An electron in a half disc with a harmonic potential and a Neumann wall: local-energy bounds

In effective atomic units, H = −½∇² + ½r² acts in the 2D continuum region r < 1, 0 < φ < π, with ∂ψ/∂r = 0 at r = 1 and ψ = 0 on the flat part of the boundary. Bound E, the lowest level with the angular factor sin φ, from both sides. Levels are counted within that sector.

Bounds, including intermediate ones, are rounded outwards (lower ones down, upper ones up). Gaps and shortfalls come from the printed numbers.

Since ½r² ≥ 0, and the lowest level without it is at least 1.694, E ≥ 1.694.

The angular factor is an eigenfunction of the angular Laplacian with eigenvalue −1. Put r = x and write the radial function as r f(x). On 0 < x < 1,
  Hf = [−x f″ − 3f′ + x³ f]/(2x).
The boundary condition is f′(1) = −f(1). If f > 0 inside, E lies between the extremes of the local energy e = Hf/f (Barta). For e to stay finite, f needs f′(0) = 0.

Degree 2 allows:
  f = 3 − x²,
  f′ = −2x,
  f″ = −2,
  2x·Hf = 8x + 3x³ − x⁵,
  e = (8 + 3x² − x⁴)/(6 − 2x²).
Expand both polynomials in x^j(1 − x)^(4 − j):
j | numerator | denominator | ratio
0 | 8 | 6 | 1.33
1 | 32 | 24 | 1.33
2 | 51 | 34 | 1.50
3 | 38 | 20 | 1.90
4 | 10 | 4 | 2.50
The denominators are positive, so f has no other zero and e is a weighted mean of the ratios. Rows 0 and 4 prove 1.33 ≤ E ≤ 2.50.

Degree 7 does better:
  f = 460 − 230x² + 57x⁴ + 2x⁵ − 13x⁶ + 3x⁷,
  f′ = −460x + 228x³ + 10x⁴ − 78x⁵ + 21x⁶,
  f″ = −460 + 684x² + 40x³ − 390x⁴ + 126x⁵,
  2x·Hf = 1840x − 908x³ − 70x⁴ + 394x⁵ − 189x⁶ + 57x⁷ + 2x⁸ − 13x⁹ + 3x¹⁰,
  e = (1840 − 908x² − 70x³ + 394x⁴ − 189x⁵ + 57x⁶ + 2x⁷ − 13x⁸ + 3x⁹)/(920 − 460x² + 114x⁴ + 4x⁵ − 26x⁶ + 6x⁷).
Expand both polynomials in x^j(1 − x)^(9 − j):
j | numerator | denominator | ratio
0 | 1840 | 920 | 2.000000
1 | 16560 | 8280 | 2.000000
2 | 65332 | 32660 | 2.000367
3 | 148134 | 74060 | 2.000189
4 | 212746 | 106374 | 1.999981
5 | 200791 | 100394 | 2.000030
6 | 124621 | 62310 | 2.000016
7 | 49101 | 24552 | 1.999878
8 | 11160 | 5580 | 2.000000
9 | 1116 | 558 | 2.000000
Rows 7 and 2, rounded outwards, prove 1.999877 ≤ E ≤ 2.000368. Subdivision sharpens that to 1.999967 ≤ E ≤ 2.000156, with e least near x = 0.82.

The next level in the sector is Δ ≈ 12.4 higher. Polynomials fitted to flatten e about a numerical solution's energy, checked exactly, give:
degree | lower | upper | gap/Δ | seconds
4 | 1.965 | 2.027 | 0.0050 | 0.006
6 | 1.99953 | 2.00049 | 7.7e-5 | 0.01
8 | 1.999994 | 2.000006 | 9.7e-7 | 0.01

At E ≈ 2.000 the eigenfunction's series begins 1 − 0.5x² + 0.125x⁴, and f/460 begins 1 − 0.5x² + 0.124x⁴ + 0.00435x⁵. The printed f of degree 7 has ⟨r⟩ ≈ 0.7589, against 0.7589 for the eigenfunction (both uncertified). Its bounds are 1.5e-5 Δ apart, while its mean energy agrees with E to 1e-8 Δ. The comparison bound falls short of the best upper bound by 0.025 Δ (potential's minimum).

The sector's lowest level of H + gr² is concave in g, with slope ⟨r²⟩. Local-energy bounds put it above 2.060733 at g = 0.1, above 1.939175 at g = −0.1 and below 2.000001 at g = 0. The two chords give 0.60732 ≤ ⟨r²⟩ ≤ 0.60826.